Bounds from concavity in the mass-imbalanced Hubbard model on a chain with triangles, four-rings and four sites per cell at n = 5/8

Spin-½ electrons move on an infinite one-dimensional lattice with sites A, B, C and D in each cell. Each cell's bonds, with the far end's cell offset in brackets, are of four types:
  α: A–C, A–D, B–C, B–D
  β: C–D
  γ: A–B(1)
  δ: C–C(1), D–D(1)
Coordination numbers are 3 for A and B, and 5 for C and D.

  H = Σ_bonds [−t↑ T↑_ij − t↓ T↓_ij] + Σ_sites U d_i,

with T↑_ij = c†_i↑ c_j↑ + h.c., T↓_ij = c†_i↓ c_j↓ + h.c., n_i = n_i↑ + n_i↓ and d_i = n_i↑ n_i↓. Here t↑ = 1, t↓ = 0.6 and U = 5. There are n = 5/8 electrons per site, or 5/2 per cell, with any magnetization, and e is the ground-state energy per site. What do energy bounds at other values of t↓ prove about w = ⟨∂H/∂t↓⟩ per site, in any ground state at t↓ = 0.6?

Bounds on e and w are rounded outwards (lower ones down, upper ones up). Gaps come from the printed numbers.

Here w = −⟨T↓_ij on α bonds⟩ − 0.25⟨T↓_ij on β bonds⟩ − 0.25⟨T↓_ij on γ bonds⟩ − 0.5⟨T↓_ij on δ bonds⟩, averaged over equivalent terms. The ground state at t↓ = 0.6 is a trial state at any other t↓, so e(t↓) ≤ e(0.6) + (t↓ − 0.6)w. A lower bound at a larger t↓ therefore limits w from below, and one at a smaller t↓ from above.

Lower bounds come from Anderson's argument. In a symmetry-averaged state equivalent terms have equal means, so one cell of H − μ Σ n_i has the same mean as any cluster operator h with the same total coefficient for each type of term. That mean is at least the lowest level of h over all particle numbers, or the sum of these if several clusters share h. The equivalent sites are A ~ B and C ~ D. The coefficients are optimized on the sites A0 C0 D0 B1 (I) and A0 C0 B1 C1 (II), and then on A0 B0 C0 D0 A1 B1 C1 D1, there with T_ij and S_i·S_j allowed on further pairs (T_ij = Σ_σ (c†_iσ c_jσ + h.c.) and S_i the spin at i), in 9 s a point. Sites are named by position, so B1 is site B of cell 1. Upper bounds are from matrix-product states of bond dimension up to 56. The gap between the two is given relative to the energy that the upper bound gains over uncorrelated sites, filled at random so as to minimize just the on-site terms. These have energy 0.

At t↓ = 0.6, with sites numbered from 1 as listed, the coefficients on four sites, at μ = 0.38, round to
  h on I = −0.6 T↓_23 − 0.02 T↓_14 − 0.6(T↑_12 + T↑_13)/2 − T↑_23 − 0.05 T↑_14 + 0.56 d_1 + 0.01 d_4 + 2.66(d_2 + d_3)/2 − 0.08 n_1 + 0.35(n_2 + n_3)/2.
  h on II = −2.4(T↓_12 + T↓_34)/2 − 0.58 T↓_13 − 1.2 T↓_24 − 3.4(T↑_12 + T↑_34)/2 − 0.95 T↑_13 − 2 T↑_24 + 9.43(d_1 + d_3)/2 + 7.34(d_2 + d_4)/2 − 0.68(n_1 + n_3)/2 − 1.11(n_2 + n_4)/2.
With 0, 1, 2, … electrons the lowest levels are about 0.00, −1.018, −1.045, −1.049, −1.044, −0.97, −0.31, 1.26, 3.77 on I; 0.00, −3.74, −5.626, −5.632, −5.25, −2.51, 1.05, 6.27, 13.19 on II. The proved minima give e ≥ [−1.0494 − 5.6321 + 0.38 × 2.5]/4 ≥ −1.433. A separate certificate, not shown, has less rounded coefficients, and its own minima over all particle numbers give −1.432.

At t↓ = 1.2, the coefficients on four sites, at μ = 0.13, round to
  h on I = −0.46(T↓_12 + T↓_13)/2 − 1.2 T↓_23 − 0.07 T↓_14 − 0.19(T↑_12 + T↑_13)/2 − T↑_23 − 0.06 T↑_14 + 0.4 d_1 + 2.56(d_2 + d_3)/2 + 0.03 n_1 + 0.01 n_4 + 0.96(n_2 + n_3)/2.
  h on II = −4.34(T↓_12 + T↓_34)/2 − 1.13 T↓_13 − 2.4 T↓_24 − 3.81(T↑_12 + T↑_34)/2 − 0.94 T↑_13 − 2 T↑_24 + 9.6(d_1 + d_3)/2 + 7.44(d_2 + d_4)/2 − 0.3(n_1 + n_3)/2 − 1.22(n_2 + n_4)/2.
The levels are about 0.00, −0.84, −1.007, −1.006, −1.004, −0.79, −0.21, 2.00, 4.96 on I; 0.00, −4.48, −7.560, −7.561, −7.06, −4.14, −0.34, 6.18, 14.00 on II. The proved minima give e ≥ [−1.0072 − 7.5613 + 0.13 × 2.5]/4 ≥ −2.061.

The table's other lower bounds, including all those on 8 sites, come from separate certificates that are not shown. Unless stated otherwise, what follows uses the better lower bound in each row.
t↓ | lower bound, 4 sites | lower bound, 8 sites | upper bound | gap
0 | −1.012 | −0.877 | – | –
0.15 | −1.049 | −0.877 | – | –
0.3 | −1.143 | −0.889 | −0.772 | 15%
0.45 | −1.283 | −0.948 | – | –
0.6 | −1.432 | −1.014 | −0.887 | 14%
0.9 | −1.742 | −1.170 | – | –
1.2 | −2.061 | −1.392 | −1.278 | 8.9%
1.8 | −2.711 | −1.906 | – | –
2.4 | −3.367 | −2.437 | – | –

The chords from t↓ = 0.6 are:
  to 0: w ≤ (−0.887 + 0.877)/0.6 ≤ −0.016
  to 0.15: w ≤ (−0.887 + 0.877)/0.45 ≤ −0.022
  to 0.3: w ≤ (−0.887 + 0.889)/0.3 ≤ 0.007
  to 0.45: w ≤ (−0.887 + 0.948)/0.15 ≤ 0.407
  to 0.9: w ≥ (−1.170 + 0.887)/0.3 ≥ −0.944
  to 1.2: w ≥ (−1.392 + 0.887)/0.6 ≥ −0.842
  to 1.8: w ≥ (−1.906 + 0.887)/1.2 ≥ −0.850
  to 2.4: w ≥ (−2.437 + 0.887)/1.8 ≥ −0.862
So −0.842 ≤ w ≤ −0.022, from t↓ = 1.2 and 0.15. The trial state has −0.630 (uncertified). With four sites the range is −1.378 to 0.209. The short chord to 0.9 is not the best, and over so small a step the gap 0.127 amounts to 0.42 in w.

At t↓ = 0.3 the best chords go to 0.9 and 0: w ≥ (−1.170 + 0.772)/0.6 ≥ −0.664 and w ≤ (−0.772 + 0.877)/0.3 ≤ 0.350, against 0.000 in the trial state.
At t↓ = 1.2 the best chords go to 2.4 and 0.45: w ≥ (−2.437 + 1.278)/1.2 ≥ −0.966 and w ≤ (−1.278 + 0.948)/0.75 ≤ −0.440, against −0.667 in the trial state.
These two ranges overlap, so they do not prove that w changes at all. Concavity also fills in the table: e(0.75) is at least the average of −1.014 and −1.170, so at least −1.092, and at most −0.887 + 0.15 × (−0.022) ≤ −0.890.